Which operators carry a lower bound: 4 electrons in 5 orbitals of methylborane with its B–H7 bond stretched to 2.00 Å

Methylborane (CH₅B, SMILES CB), with its B–H7 bond stretched from 1.17 to 2.00 Å. Bond lengths in Å: C–B 1.56. We keep 4 electrons in 5 atom-centred combinations of RHF/6-31G orbitals, and freeze the other 12. They are 1 = sp(C→B), 2 = sp(B→C), 3 = sp(B→H7), 4 = s(H7), 5 = p(B).

Let a_p and b_p remove an up and a down electron from orbital p, and E_pq = a_p†a_q + b_p†b_q. Then H = Σ h_pq E_pq + ½ Σ (pq|rs) (E_pq E_rs − δ_qr E_ps) is defined by these rounded integrals, with h_pq = h_qp and (pq|rs) = (qp|rs) = (rs|pq). Any others are set to zero. That can drop small repulsion integrals, apart from their mean field, which we add to h. With that and the rounding, this H is only a model of the active space. Energies are in millihartree.
h11 = −1441, h22 = −1400, h33 = −1382, h44 = −1184, h55 = −1278, h12 = −454, h13 = 11, h14 = −9, h15 = 5, h23 = −102, h24 = −3, h25 = −5, h34 = −109
(11|11) = 800, (11|22) = 463, (11|33) = 317, (11|44) = 186, (11|55) = 341, (22|22) = 642, (22|33) = 477, (22|44) = 240, (22|55) = 485, (33|33) = 557, (33|44) = 323, (33|55) = 447, (44|44) = 668, (44|55) = 242, (55|55) = 481
(12|12) = 14, (13|13) = 5, (15|15) = 2, (23|23) = 47, (24|24) = 2, (25|25) = 57, (34|34) = 9, (35|35) = 43
(11|12) = 9, (11|13) = −33, (11|14) = −4, (11|23) = 6, (11|24) = 5, (11|25) = −2, (11|34) = −14, (22|12) = 33, (22|13) = −5, (22|14) = −2, (22|23) = 10, (22|24) = 5, (22|34) = −23, (33|12) = 4, (33|13) = 13, (33|23) = 23, (33|24) = −2, (33|34) = −10, (44|13) = 8, (44|14) = 2, (44|23) = 14, (44|24) = −10, (44|34) = −9, (55|12) = 9, (55|13) = 5, (55|23) = 5, (55|24) = 3, (55|34) = −15
(12|13) = −2, (12|23) = 2, (13|23) = −2, (15|35) = 2, (23|24) = −6, (25|35) = 23

E₀ is the lowest energy of this finite-basis H for 4 electrons with total spin 0. ⟨H⟩ is linear in the moments γ_pq = ⟨E_pq⟩ and Γ(pq|rs) = ⟨E_pq E_rs⟩ − δ_qr γ_ps, the spin-free one- and two-electron reduced density matrices (RDMs). As H is real, we can take the state to be real, with γ_pq = γ_qp and Γ(pq|rs) = Γ(rs|pq) = Γ(qp|sr). Minimizing ⟨H⟩ over all values of the moments that meet a chosen set of necessary conditions is a semidefinite program, and gives a lower bound (the variational 2-RDM method, or bootstrap).

Our operators are the excitations E_pq, the triplet excitations M_pq = √6 b_p†a_q, the singlet pairs S_pq = b_q a_p + b_p a_q, the triplet pairs T_pq = √6 a_q a_p, the hole pairs S† and T†, and c_p = √2 a_p and c†. The square roots only clear fractions. Averaging a state over all directions of its spin leaves γ and Γ unchanged, so we always do so, for trial states too. Then γ and Γ determine the averages of our operators' products. Normal ordering gives
⟨E_pq†E_rs⟩ = δ_pr γ_qs + Γ(qp|rs)
⟨M_pq†M_rs⟩ = 3δ_pr γ_qs − Γ(qp|rs) − 2Γ(qs|rp)
⟨S_pq†S_rs⟩ = Γ(pr|qs) + Γ(ps|qr)
⟨T_pq†T_rs⟩ = Γ(pr|qs) − Γ(ps|qr)
For holes, add 2δ_pq w_rs + 2δ_rs w_pq − δ_ps w_rq − δ_rq w_ps to each Γ(pq|rs), where w = δ − γ.

The N-representability conditions that we impose are:
- Sum rules, two for the number of electrons and one for the total spin: Σ γ_pp = 4, Σ_r Γ(pq|rr) = 3γ_pq and Σ_r Γ(pr|rq) = 0.
- Box bounds: 0 ≤ γ_pp ≤ 2, 0 ≤ Γ(pp|qq) ≤ 4, and any other γ is within ±1 and Γ within ±2.
- ⟨A†A⟩ ≥ 0 for each single operator A above.
- The square O†O has ⟨O†O⟩ ≥ 0 for every real combination O of the operators in a chosen basis, so that their moment matrix ⟨A†B⟩ is positive semidefinite. It has a block for each type of operator, and the constant 1 counts as type E. Complete blocks give the P (S, T), Q (S†, T†) and G (E, M) conditions.

This H is small enough to diagonalize, so we do that first. To make a trial state, we take the main kets of the exact lowest state, and optimize and round their amplitudes. This trial state, which we don't normalize, gives an upper bound. In its kets, pq creates the singlet pair a_p†b_q† + a_q†b_p†, and pp creates a_p†b_p†.
ψ = 100|11 34⟩ + 99|12 34⟩ + 75|12 44⟩ + 72|11 44⟩ + 71|22 34⟩ + 58|22 44⟩ + 55|11 33⟩ + 51|12 33⟩ + 35|22 33⟩ − 8|14 22⟩ − 7|14 33⟩ + 6|11 24⟩ + 5|13 44⟩ + 5|14 55⟩ − 3|11 55⟩ − 3|13 22⟩ + 3|14 23⟩ − 3|24 33⟩ + 3|24 55⟩ − 3|34 55⟩ − 3|44 55⟩ + 2|11 23⟩ − 2|12 55⟩ + 2|23 44⟩ − 2|33 44⟩ + |13 55⟩
Its energy is U ≈ −4356.567, and its correlation energy, counted from the determinant of its most occupied natural orbitals, is 43. The orbitals hold 1.14, 0.86, 0.89, 1.11 and 0.00 electrons. By the gap we mean U minus the lower bound, and by a gain or loss a rise or fall of the lower bound. We also use E₀ to judge our progress and decide when to stop.

We start with all 111 operators in the basis. The bound is then −4358.130, and the gap is 1.563. Adding the T1 and T2 conditions as well, ⟨O†O + OO†⟩ ≥ 0 for every cubic O, would leave 0.237. The question is which of our operators the bound needs, if we let the gap grow to a limit of about 11. Choices are made before rounding, and ties or very near ties are broken arbitrarily. Gains, losses and computed bounds follow from the rounded gaps, so a very small gain or loss shows as zero. Moments, matrix entries, weights and other diagnostics are each rounded from unrounded values, so they can disagree in the last digits, or show as zero when small. Numbers are computed in floating point unless they are called proved. Proved bounds are rounded outwards, and the windows between them come from the printed numbers, as do percentages. By the minimizer we mean the optimal moments, taken near their analytic centre if they aren't unique.

Leaving aside the smallest blocks:
block | operators | gap without it | gap with no other block
E | 26 | 15.36 | 58.3
M | 25 | 2.805 | 93.2
S | 15 | 4.40 | 731
S† | 15 | 2.299 | 751
T | 10 | 2.085 | 1615
T† | 10 | 1.563 | 1643

The dual solution is a certificate: it writes ⟨H⟩ as the bound plus nonnegative terms, such as weighted squares. A term's slack is its value in ψ, so the slacks add up to the gap and show where the bound, or ψ, falls short. In a tight certificate, an operator's square can therefore have a large weight only if the operator nearly annihilates ψ. A certificate's split into squares isn't unique, so squares that we quote in different places can come from different splits.

These are some of the certificate's main squares:
weight | operator | slack
238 | E11 − 0.61 E12 + 0.43 E21 − 0.53 + … | 0.19
190 | E44 − 0.39 E43 − 0.36 E22 − 0.57 + … | 0.13
110 | M22 + 0.59 M33 + 0.57 M11 + 0.45 M44 + … | 0.07
88 | E22 + 0.51 E12 − 0.46 E23 − 0.59 + … | 0.25
62 | S12† + 0.65 S11† + 0.52 S22† + 0.16 S23† + … | 0.12
39 | M11 − 0.67 M12 + 0.64 M33 + 0.51 M21 + … | 0.03
14 | M33 − 0.78 M34 − 0.41 M12 + 0.4 M44 + … | 0.06
The operator E11 − 1.2 E12 takes an electron from the antibonding combination of sp(C→B) and sp(B→C), φ1 − 1.2φ2 (where φ_p is orbital p), which holds only 0.014 electrons. So its square averages to only 0.049 in ψ, against 1.7 for E11 alone.
The operator E44 − 1.1 E43 takes an electron from the antibonding combination of s(H7) and sp(B→H7), φ4 − 1.1φ3, which holds only 0.10 electrons. So its square averages to only 0.29 in ψ, against 1.5 for E44 alone.
The sum M11 + M22 is √6 times the spin-lowering operator of sp(C→B) and sp(B→C) together, whose spins largely cancel: its square averages to 0.017 in ψ, against 1.7 for M22 alone.

We first remove the whole of blocks T†, c and c†, which leaves a gap of 1.563. We then try removing each operator in turn, and drop E15, E45, E53, E55, M23, M25, M35, M45, M53, M54, M55, S15, S35, S45, S14†, S15†, S25†, S35†, S45† and T45, which add little. That leaves a gap of 1.614. From here we remove one operator at a time. Removing an operator is like adding an infinite ε to its diagonal entry in the moment matrix. As ε grows, the bound falls at the rate Z, the operator's diagonal entry in the certificate's Gram matrix. But Z shrinks as other operators take over, at first over the range r = −Z/(dZ/dε). So Zr is a rough guide to the loss. It is usually too low, and far too low if the others can't take over fully. One extra solve gives Z and r for every operator, from the interior-point solver's Hessian on the central path at a barrier weight of gap/200. The first time, we try every removal by solving again. After that we try the four with the least Zr, five at random, and those that lost least when last tried. We take the one that loses least, and the tables show it with a random sample of the others that we tried.

Next we remove these, with the gap after each: S24† → 1.621; M24 → 1.636; M13 → 1.650; T23 → 1.674; T14 → 1.689; E42 → 1.708; E24 → 1.724; T15 → 1.758.

With 63 operators left, the gap is 1.758. We try 12 removals, and show 6.
operator | Z | r | Zr | loss
E31 | 6.7 | 0.034 | 0.23 | 0.405
M15 | 1.1 | 0.012 | 0.013 | 0.056
M52 | 0.23 | 0.074 | 0.017 | 0.079
S25 | 6.2 | 0.0016 | 0.010 | 0.038
S13† | 1.5 | 0.0091 | 0.014 | 0.027
T25 | 5.9 | 0.0061 | 0.036 | 0.038
We remove S13†, which puts a singlet pair into sp(C→B) and sp(B→H7).
The new minimizer has Γ(14|34) = −0.0118 (−0.0144 in ψ; coefficient 0 in ⟨H⟩) and Γ(44|44) = 0.4029 (0.4059 in ψ). For A = S44†, B = S13†, C = S23† and D = S34†,
⟨A†A⟩ = 4 − 4γ44 + 2Γ(44|44) = 0.392
⟨A†B⟩ = 2Γ(14|34) = −0.0236, ⟨B†B⟩ = 2 − γ11 − γ33 + Γ(11|33) + Γ(13|31) = 0.520
⟨A†C⟩ = 2Γ(24|34) = 0.0044, ⟨B†C⟩ = −γ12 + Γ(12|33) + Γ(13|32) = −0.545, ⟨C†C⟩ = 2 − γ22 − γ33 + Γ(22|33) + Γ(23|32) = 0.588
⟨A†D⟩ = −2γ34 + 2Γ(34|44) = −0.7376, ⟨B†D⟩ = −γ14 + Γ(13|34) + Γ(14|33) = 0.050, ⟨C†D⟩ = −γ24 + Γ(23|34) + Γ(24|33) = 0.019, ⟨D†D⟩ = 2 − γ33 − γ44 + Γ(33|44) + Γ(34|43) = 1.394
So O = A − 0.6B − 0.6C + 0.56D has ⟨O†O⟩ = −0.014, against 0.0067 in ψ.

Next we remove S25, which leaves a gap of 1.826.

With 61 operators left, the gap is 1.826. We try 12 removals, and show 5.
operator | Z | r | Zr | loss
E35 | 17 | 0.0073 | 0.12 | 0.175
E54 | 0.12 | 0.50 | 0.060 | 0.071
M15 | 1.1 | 0.012 | 0.013 | 0.030
M41 | 0.55 | 0.040 | 0.022 | 0.066
M51 | 0.15 | 0.094 | 0.014 | 0.065
We remove M15, which moves an electron from p(B) to sp(C→B) and flips its spin.
The new minimizer has Γ(15|24) = −0.09 (0.00 in ψ; coefficient 0 in ⟨H⟩) and Γ(14|15) = 0.017 (0.000 in ψ; coefficient 0 in ⟨H⟩). For A = M15, B = M42 and C = M41,
⟨A†A⟩ = 3γ55 − 2Γ(11|55) − Γ(15|51) = 0.01
⟨A†B⟩ = −2Γ(14|25) − Γ(15|24) = 0.08, ⟨B†B⟩ = 3γ22 − 2Γ(22|44) − Γ(24|42) = 1.10
⟨A†C⟩ = −3Γ(14|15) = −0.05, ⟨B†C⟩ = 3γ12 − 2Γ(12|44) − Γ(14|42) = 1.30, ⟨C†C⟩ = 3γ11 − 2Γ(11|44) − Γ(14|41) = 1.58
So O = A − 0.8B + 0.6C has ⟨O†O⟩ = −0.15, against 0.028 in ψ.

With 60 operators left, the gap is 1.856. We try 11 removals, and show 6.
operator | Z | r | Zr | loss
E31 | 6.9 | 0.042 | 0.29 | 0.638
E54 | 0.11 | 0.50 | 0.055 | 0.066
M41 | 0.57 | 0.039 | 0.022 | 0.059
M52 | 0.17 | 0.084 | 0.014 | 0.301
S12 | 35 | 0.0043 | 0.15 | 0.901
S44 | 28 | 0.0026 | 0.073 | 0.283
We remove M41, which moves an electron from sp(C→B) to s(H7) and flips its spin.
The new minimizer has Γ(15|42) = 0.23 (0.00 in ψ; coefficient 0 in ⟨H⟩) and Γ(11|45) = −0.11 (0.00 in ψ; coefficient 0 in ⟨H⟩). For A = M42, B = M41, C = M52 and D = M51,
⟨A†A⟩ = 3γ22 − 2Γ(22|44) − Γ(24|42) = 1.10
⟨A†B⟩ = 3γ12 − 2Γ(12|44) − Γ(14|42) = 1.30, ⟨B†B⟩ = 3γ11 − 2Γ(11|44) − Γ(14|41) = 1.58
⟨A†C⟩ = −2Γ(22|45) − Γ(24|52) = 0.05, ⟨B†C⟩ = −2Γ(12|54) − Γ(14|52) = −0.07, ⟨C†C⟩ = 3γ22 − 2Γ(22|55) − Γ(25|52) = 2.58
⟨A†D⟩ = −2Γ(12|45) − Γ(15|42) = −0.03, ⟨B†D⟩ = −2Γ(11|45) − Γ(14|51) = 0.19, ⟨C†D⟩ = 3γ12 − 2Γ(12|55) − Γ(15|52) = 2.92, ⟨D†D⟩ = 3γ11 − 2Γ(11|55) − Γ(15|51) = 3.41
So O = A − 0.9B − 0.9C + 0.8D has ⟨O†O⟩ = −0.42, against 0.091 in ψ.

With 59 operators left, the gap is 1.915. We try 14 removals, and show 6.
operator | Z | r | Zr | loss
E52 | 3.0 | 0.025 | 0.075 | 0.218
E54 | 0.10 | 0.53 | 0.053 | 0.058
M52 | 0.17 | 0.086 | 0.015 | 0.302
S22 | 31 | 0.0067 | 0.21 | 1.67
S34† | 8.6 | 0.014 | 0.12 | 0.377
T35 | 19 | 0.0058 | 0.11 | 0.111
We remove E54, which moves an electron from s(H7) to p(B).
The new minimizer has Γ(25|53) = −0.0032 (0.0002 in ψ; coefficient 46 in ⟨H⟩) and Γ(25|52) = −0.0022 (−0.0003 in ψ; coefficient 57 in ⟨H⟩). For A = E25, B = E35, C = E51 and D = E54,
⟨A†A⟩ = γ55 + Γ(25|52) = 0.0043
⟨A†B⟩ = Γ(25|53) = −0.0032, ⟨B†B⟩ = γ55 + Γ(35|53) = 0.0056
⟨A†C⟩ = Γ(15|25) = −0.029, ⟨B†C⟩ = Γ(15|35) = −0.029, ⟨C†C⟩ = γ11 + Γ(15|51) = 1.13
⟨A†D⟩ = Γ(25|45) = −0.026, ⟨B†D⟩ = Γ(35|45) = −0.031, ⟨C†D⟩ = γ14 + Γ(15|54) = −0.06, ⟨D†D⟩ = γ44 + Γ(45|54) = 1.10
So O = A + 0.9B + 0.05C + 0.05D has ⟨O†O⟩ = −0.0025, against 0.0035 in ψ.

With 58 operators left, the gap is 1.973. We try 13 removals, and show 6.
operator | Z | r | Zr | loss
E31 | 6.8 | 0.041 | 0.28 | 0.660
E43 | 25 | 0.011 | 0.28 | 0.795
M31 | 0.65 | 0.050 | 0.033 | 0.080
M52 | 0.18 | 0.081 | 0.015 | 0.290
S23 | 19 | 0.016 | 0.30 | 1.43
S44† | 22 | 0.0046 | 0.10 | 0.137
We remove M31, which moves an electron from sp(C→B) to sp(B→H7) and flips its spin.

Next we remove these, with the gap after each: S23† → 2.175; T24 → 2.358; E35 → 2.513; E25 → 2.632.

With 53 operators left, the gap is 2.632. We try 14 removals, and show 7.
operator | Z | r | Zr | loss
M21 | 31 | 0.011 | 0.34 | 1.16
M42 | 0.75 | 0.24 | 0.18 | 0.271
M51 | 0.16 | 0.14 | 0.022 | 1.73
S44 | 20 | 0.0042 | 0.084 | 0.52
S33† | 1.2 | 0.062 | 0.074 | 0.73
S44† | 20 | 0.0061 | 0.12 | 0.215
T34 | 55 | 0.0075 | 0.41 | 0.58
We remove S44†, which puts a singlet pair into s(H7).
The new minimizer has Γ(24|24) = −0.034 (−0.002 in ψ; coefficient 2 in ⟨H⟩) and Γ(14|24) = −0.013 (−0.002 in ψ; coefficient 0 in ⟨H⟩). For A = S44†, B = S12†, C = S22† and D = S34†,
⟨A†A⟩ = 4 − 4γ44 + 2Γ(44|44) = 0.392
⟨A†B⟩ = 2Γ(14|24) = −0.026, ⟨B†B⟩ = 2 − γ11 − γ22 + Γ(11|22) + Γ(12|21) = 1.13
⟨A†C⟩ = 2Γ(24|24) = −0.068, ⟨B†C⟩ = −2γ12 + 2Γ(12|22) = −1.132, ⟨C†C⟩ = 4 − 4γ22 + 2Γ(22|22) = 1.15
⟨A†D⟩ = −2γ34 + 2Γ(34|44) = −0.739, ⟨B†D⟩ = Γ(13|24) + Γ(14|23) = 0.05, ⟨C†D⟩ = 2Γ(23|24) = −0.03, ⟨D†D⟩ = 2 − γ33 − γ44 + Γ(33|44) + Γ(34|43) = 1.39
So O = A + 0.7B + 0.7C + 0.5D has ⟨O†O⟩ = −0.11, against 0.007 in ψ.

Next we remove S34†, which leaves a gap of 3.01.

With 51 operators left, the gap is 3.01. We try 12 removals, and show 7.
operator | Z | r | Zr | loss
E52 | 2.5 | 0.048 | 0.12 | 10.75
M12 | 30 | 0.015 | 0.45 | 1.45
M14 | 0.13 | 0.78 | 0.10 | 0.15
M33 | 60 | 0.014 | 0.84 | 0.89
M42 | 0.58 | 0.27 | 0.16 | 0.24
M52 | 0.25 | 0.11 | 0.028 | 2.22
S55† | 0.090 | 3.2 | 0.29 | 0.39
We remove M14, which moves an electron from s(H7) to sp(C→B) and flips its spin.

Next we remove M42, which leaves a gap of 3.31.

With 49 operators left, the gap is 3.31. We try 11 removals, and show 6.
operator | Z | r | Zr | loss
E21 | 56 | 0.037 | 2.1 | 2.98
E32 | 40 | 0.037 | 1.5 | 15.68
M32 | 0.44 | 1.2 | 0.53 | 0.95
S11 | 17 | 0.011 | 0.19 | 1.93
S55† | 0.095 | 3.3 | 0.31 | 0.43
T34 | 20 | 0.0059 | 0.12 | 0.20
We remove T34, which takes a triplet pair from sp(B→H7) and s(H7).
The new minimizer has Γ(34|53) = −0.12 (0.00 in ψ; coefficient 0 in ⟨H⟩), Γ(33|44) = 0.69, Γ(33|45) = 0.03, Γ(33|55) = 0.00, Γ(34|43) = 0.69 and Γ(35|53) = 0.00. For O = T34 − T35,
⟨O†O⟩ = [Γ(33|44) − Γ(34|43)] + [Γ(33|55) − Γ(35|53)] − 2[Γ(33|45) − Γ(34|53)] = 0.00 + 0.00 − 0.30 = −0.30, against 0.007 in ψ.

Next we remove S22†, which leaves a gap of 3.76.

With 47 operators left, the gap is 3.76. We try 17 removals, and show 7.
operator | Z | r | Zr | loss
E34 | 14 | 0.12 | 1.7 | 4.26
M44 | 25 | 0.043 | 1.1 | 2.17
M51 | 0.19 | 0.15 | 0.029 | 1.83
S34 | 22 | 0.016 | 0.35 | 25.58
S44 | 16 | 0.012 | 0.19 | 56.0
S55† | 0.089 | 2.8 | 0.25 | 0.36
T13 | 0.61 | 0.93 | 0.57 | 0.46
We remove S55†, which puts a singlet pair into p(B).
The new minimizer has Γ(11|11) = 0.569 (0.578 in ψ) and Γ(13|13) = −0.029 (−0.004 in ψ; coefficient 5 in ⟨H⟩). For A = S11†, B = S12†, C = S33† and D = S55†,
⟨A†A⟩ = 4 − 4γ11 + 2Γ(11|11) = 0.5958
⟨A†B⟩ = −2γ12 + 2Γ(11|12) = −0.8173, ⟨B†B⟩ = 2 − γ11 − γ22 + Γ(11|22) + Γ(12|21) = 1.130
⟨A†C⟩ = 2Γ(13|13) = −0.058, ⟨B†C⟩ = 2Γ(13|23) = −0.008, ⟨C†C⟩ = 4 − 4γ33 + 2Γ(33|33) = 0.85
⟨A†D⟩ = 2Γ(15|15) = −0.106, ⟨B†D⟩ = 2Γ(15|25) = −0.114, ⟨C†D⟩ = 2Γ(35|35) = −0.04, ⟨D†D⟩ = 4 − 4γ55 + 2Γ(55|55) = 3.97
So O = A + 0.7B + 0.1C + 0.05D has ⟨O†O⟩ = −0.0080, against 0.014 in ψ.

Next we remove T13, which leaves a gap of 4.46.

With 45 operators left, the gap is 4.46. We try 12 removals, and show 7.
operator | Z | r | Zr | loss
E52 | 3.0 | 0.045 | 0.14 | 10.73
M11 | 56 | 0.021 | 1.2 | 0.89
M52 | 0.34 | 0.10 | 0.034 | 2.13
S13 | 12 | 0.019 | 0.23 | 8.95
S24 | 27 | 0.028 | 0.76 | 60.4
S44 | 13 | 0.012 | 0.16 | 56.1
T12 | 6.2 | 0.012 | 0.074 | 0.14
We remove T12, which takes a triplet pair from sp(C→B) and sp(B→C). That makes the constant matter more: its loss rises from 10.92 to 15.96.
The new minimizer has Γ(15|23) = 0.44 (0.00 in ψ; coefficient 0 in ⟨H⟩), Γ(13|25) = −0.32 (0.00 in ψ; coefficient 0 in ⟨H⟩), Γ(11|22) = 0.57, Γ(12|21) = 0.56, Γ(33|55) = 0.00 and Γ(35|53) = 0.00. For O = T12 + T35,
⟨O†O⟩ = [Γ(11|22) − Γ(12|21)] + [Γ(33|55) − Γ(35|53)] + 2[Γ(13|25) − Γ(15|23)] = 0.01 + 0.00 − 1.52 = −1.51, against 0.01 in ψ.

Next we remove these, with the gap after each: S11† → 4.83; S12† → 4.83; S33† → 4.83; M43 → 5.48.

With 40 operators left, the gap is 5.48. We try 16 removals, and show 8.
operator | Z | r | Zr | loss
1 | 210 | 0.0072 | 1.5 | 20.64
E12 | 76 | 0.029 | 2.2 | 4.85
E13 | 12 | 0.11 | 1.3 | 7.38
E23 | 18 | 0.16 | 2.9 | 13.95
M11 | 50 | 0.024 | 1.2 | 0.69
M34 | 24 | 0.22 | 5.3 | 9.58
S23 | 28 | 0.023 | 0.64 | 91.8
T35 | 43 | 0.047 | 2.0 | 5.89
We remove M11, which flips the spin in sp(C→B). That makes M21 matter more: its loss rises from 3.28 to 9.87.
The new minimizer has Γ(12|52) = 0.05 (0.00 in ψ; coefficient 0 in ⟨H⟩) and Γ(12|51) = 0.10 (0.00 in ψ; coefficient 0 in ⟨H⟩). For A = M11, B = M21, C = M52 and D = M51,
⟨A†A⟩ = 3γ11 − 3Γ(11|11) = 1.71
⟨A†B⟩ = −3Γ(11|12) = −1.684, ⟨B†B⟩ = 3γ11 − 2Γ(11|22) − Γ(12|21) = 1.71
⟨A†C⟩ = −Γ(11|25) − 2Γ(12|51) = −0.291, ⟨B†C⟩ = −3Γ(12|52) = −0.153, ⟨C†C⟩ = 3γ22 − 2Γ(22|55) − Γ(25|52) = 2.57
⟨A†D⟩ = −3Γ(11|15) = −0.03, ⟨B†D⟩ = −2Γ(11|25) − Γ(12|51) = −0.29, ⟨C†D⟩ = 3γ12 − 2Γ(12|55) − Γ(15|52) = 2.88, ⟨D†D⟩ = 3γ11 − 2Γ(11|55) − Γ(15|51) = 3.39
So O = A + 0.9B + 0.8C − 0.6D has ⟨O†O⟩ = −0.17, against 0.10 in ψ.

Next we remove these, with the gap after each: M32 → 7.57; M51 → 9.58.

Every removal that we try now would take the gap past our limit, so we stop. A check of all the removals shows that the cheapest, of M52, would raise it to 12.19. We end with these 37 operators, for which the bound is −4366.15 and the gap is 9.58:
Block E: all but E15, E24, E25, E35, E42, E45, E53, E54 and E55
Block M: M12, M21, M22, M33, M34, M44, M52
Block S: all but S15, S25, S35 and S45
Block T: T25, T35

Losses don't add. Two operators that can stand in for each other lose more together than the sum, and two that need each other lose less. We try a random 40 of the 439 pairs that share an orbital or a block. These are the three that lose most relative to the sum, the two that lose least, and one more at random:
A | B | without A | without B | without both
E23 | E32 | 22.1 | 20.17 | 105.0
E33 | M34 | 10.66 | 9.16 | 41.7
E43 | E44 | 10.16 | 74.3 | 81.2
E43 | M34 | 10.16 | 9.16 | 33.4
M12 | M22 | 4.37 | 8.50 | 9.82
S23 | S55 | 111.0 | 300 | 320

The sum-of-squares certificate for the conditions that we chose, rounded to rational numbers and verified in exact arithmetic, proves E₀ ≥ −4366.15. These are some of its main squares:
weight | operator | slack
221 | E11 − 0.43 E12 − 0.39 E44 − 0.48 + … | 0.4
202 | E22 − 0.53 E44 + 0.42 E12 − 0.39 E21 + … | 0.6
105 | M22 − 0.63 M21 + 0.53 M12 + 0.14 M44 + … | 0.3
68 | S33 − 0.63 S34 − 0.17 S13 + 0.17 S44 + … | 0.6
53 | E32 − 0.76 E31 − 0.59 E33 + 0.27 E34 + … | 1.1
40 | M33 − 0.76 M34 + 0.41 M44 − 0.04 M21 + … | 0.5
The operator E12 − 0.9 E11 takes an electron from the antibonding combination of sp(B→C) and sp(C→B), φ2 − 0.9φ1, which holds only 0.014 electrons. So its square averages to only 0.027 in ψ, against 1.4 for E12 alone.

With the trial state, we have proved −4366.15 ≤ E₀ ≤ −4356.56, a window of 9.59, or 22% of ψ's correlation energy. Our earlier diagonalization gave E₀ ≈ −4356.80, so the lower bound is off by 9.35 and the upper by 0.24.